Lehmann's and Ritz's bounds from two functions for a quadratic-plus-quartic potential in two dimensions

(a) A particle in two dimensions has H = −∇² + V with V = r⁴/2 + r²/2 (ħ²/2m = 1). E₀ < E₁ < … are its levels among radial states. Enclose E₀ and E₁ with 2 × 2 matrices.
(b) E₀ < E₁ < … are its levels with angular momentum ℓ = 1. The rest is as in (a).

Bounds, including those on roots, are rounded outwards (lower ones down, upper ones up). Percentage gaps come from the rounded numbers as printed.

(a) Here ∇²ψ = ψ″ + ψ′/r, with weight r.

The harmonic potential V₀ = 4r² has levels eₙ = 2(4n + 2). Since
  V − V₀ + 49/8 = r⁴/2 − 7r²/2 + 49/8 = (1/2)(r² − 7/2)² ≥ 0
min–max gives E₂ ≥ 20 − 49/8 = 111/8.

Put K = H − 111/8, and take χ₁ = φ = e^(−r²) and χ₂ = r²φ. Then Kχ₁ = (r⁴/2 − 7r²/2 − 79/8)φ and Kχ₂ = (r⁶/2 − 7r⁴/2 − 15r²/8 − 4)φ. Averaging over the normalized φ², ⟨rⁿ⁺²⟩/⟨rⁿ⟩ = (n + 2)/4, so ⟨r²⟩ = 1/2, ⟨r⁴⟩ = 1/2, ⟨r⁶⟩ = 3/4, ⟨r⁸⟩ = 3/2, ⟨r¹⁰⟩ = 15/4 and ⟨r¹²⟩ = 45/4. Then
  A₁₁ = (χ₁, Kχ₁) = ⟨r⁴/2 − 7r²/2 − 79/8⟩ = 1/4 − 7/4 − 79/8 = −91/8
  A₁₂ = (χ₁, Kχ₂) = ⟨r⁶/2 − 7r⁴/2 − 15r²/8 − 4⟩ = 3/8 − 7/4 − 15/16 − 4 = −101/16
  A₂₂ = (χ₂, Kχ₂) = ⟨r⁸/2 − 7r⁶/2 − 15r⁴/8 − 4r²⟩ = 3/4 − 21/8 − 15/16 − 2 = −77/16
  B₁₁ = (Kχ₁, Kχ₁) = ⟨r⁸/4 − 7r⁶/2 + 19r⁴/8 + 553r²/8 + 6241/64⟩ = 3/8 − 21/8 + 19/16 + 553/16 + 6241/64 = 8385/64
  B₁₂ = (Kχ₁, Kχ₂) = ⟨r¹⁰/4 − 7r⁸/2 + 51r⁶/8 + 313r⁴/8 + 2081r²/64 + 79/2⟩ = 15/16 − 21/4 + 153/32 + 313/16 + 2081/128 + 79/2 = 9701/128
  B₂₂ = (Kχ₂, Kχ₂) = ⟨r¹²/4 − 7r¹⁰/2 + 83r⁸/8 + 73r⁶/8 + 2017r⁴/64 + 15r² + 16⟩ = 45/16 − 105/8 + 249/16 + 219/32 + 2017/128 + 15/2 + 16 = 6573/128
and the overlaps are S = [[1, 1/2], [1/2, 1/2]]. A is negative definite, with determinant 3813/256.

Write E = 111/8 − s. Ritz's det(A + sS) = 0 is 64s² − 1072s + 3813 = 0, with roots of at least 11.625 and 5.125. Lehmann's det(B + sA) = 0 is 244032s² − 4223792s + 16119809 = 0, with roots of at most 11.62717 and 5.6812. The latter is Ritz's method for 1/K on the vectors Kχ, and gives lower bounds on E₀ and E₁, since K has no third negative level.

So 2.24783 ≤ E₀ ≤ 2.25000 and 8.19380 ≤ E₁ ≤ 8.75000, gaps of 0.035% and 9.0% of the numerical spacing. The uncertified numerical values are 2.248887 and 8.421532.

(b) Writing ψ = re^(iθ)f(r) makes f a radial function in 4 dimensions, with ∇²f = f″ + 3f′/r and weight r³.

The harmonic potential V₀ = 4r² has levels eₙ = 2(4n + 4). Since
  V − V₀ + 49/8 = r⁴/2 − 7r²/2 + 49/8 = (1/2)(r² − 7/2)² ≥ 0
min–max gives E₂ ≥ 24 − 49/8 = 143/8.

Put K = H − 143/8, and take χ₁ = φ = e^(−r²) and χ₂ = r²φ. Then Kχ₁ = (r⁴/2 − 7r²/2 − 79/8)φ and Kχ₂ = (r⁶/2 − 7r⁴/2 − 15r²/8 − 8)φ. Averaging over the normalized φ², ⟨rⁿ⁺²⟩/⟨rⁿ⟩ = (n + 4)/4, so ⟨r²⟩ = 1, ⟨r⁴⟩ = 3/2, ⟨r⁶⟩ = 3, ⟨r⁸⟩ = 15/2, ⟨r¹⁰⟩ = 45/2 and ⟨r¹²⟩ = 315/4. Then
  A₁₁ = (χ₁, Kχ₁) = ⟨r⁴/2 − 7r²/2 − 79/8⟩ = 3/4 − 7/2 − 79/8 = −101/8
  A₁₂ = (χ₁, Kχ₂) = ⟨r⁶/2 − 7r⁴/2 − 15r²/8 − 8⟩ = 3/2 − 21/4 − 15/8 − 8 = −109/8
  A₂₂ = (χ₂, Kχ₂) = ⟨r⁸/2 − 7r⁶/2 − 15r⁴/8 − 8r²⟩ = 15/4 − 21/2 − 45/16 − 8 = −281/16
  B₁₁ = (Kχ₁, Kχ₁) = ⟨r⁸/4 − 7r⁶/2 + 19r⁴/8 + 553r²/8 + 6241/64⟩ = 15/8 − 21/2 + 57/16 + 553/8 + 6241/64 = 10341/64
  B₁₂ = (Kχ₁, Kχ₂) = ⟨r¹⁰/4 − 7r⁸/2 + 51r⁶/8 + 297r⁴/8 + 2977r²/64 + 79⟩ = 45/8 − 105/4 + 153/8 + 891/16 + 2977/64 + 79 = 11501/64
  B₂₂ = (Kχ₂, Kχ₂) = ⟨r¹²/4 − 7r¹⁰/2 + 83r⁸/8 + 41r⁶/8 + 3809r⁴/64 + 30r² + 64⟩ = 315/16 − 315/4 + 1245/16 + 123/8 + 11427/128 + 30 + 64 = 27827/128
and the overlaps are S = [[1, 1], [1, 3/2]]. A is negative definite, with determinant 4619/128.

Write E = 143/8 − s. Ritz's det(A + sS) = 0 is 64s² − 1184s + 4619 = 0, with roots of at least 12.9093 and 5.5906. Lehmann's det(B + sA) = 0 is 295616s² − 5615296s + 23213005 = 0, with roots of at most 12.9154 and 6.08.

So 4.9596 ≤ E₀ ≤ 4.9657 and 11.7950 ≤ E₁ ≤ 12.2844, gaps of 0.086% and 6.9% of the numerical spacing. The uncertified numerical values are 4.96168 and 12.02108.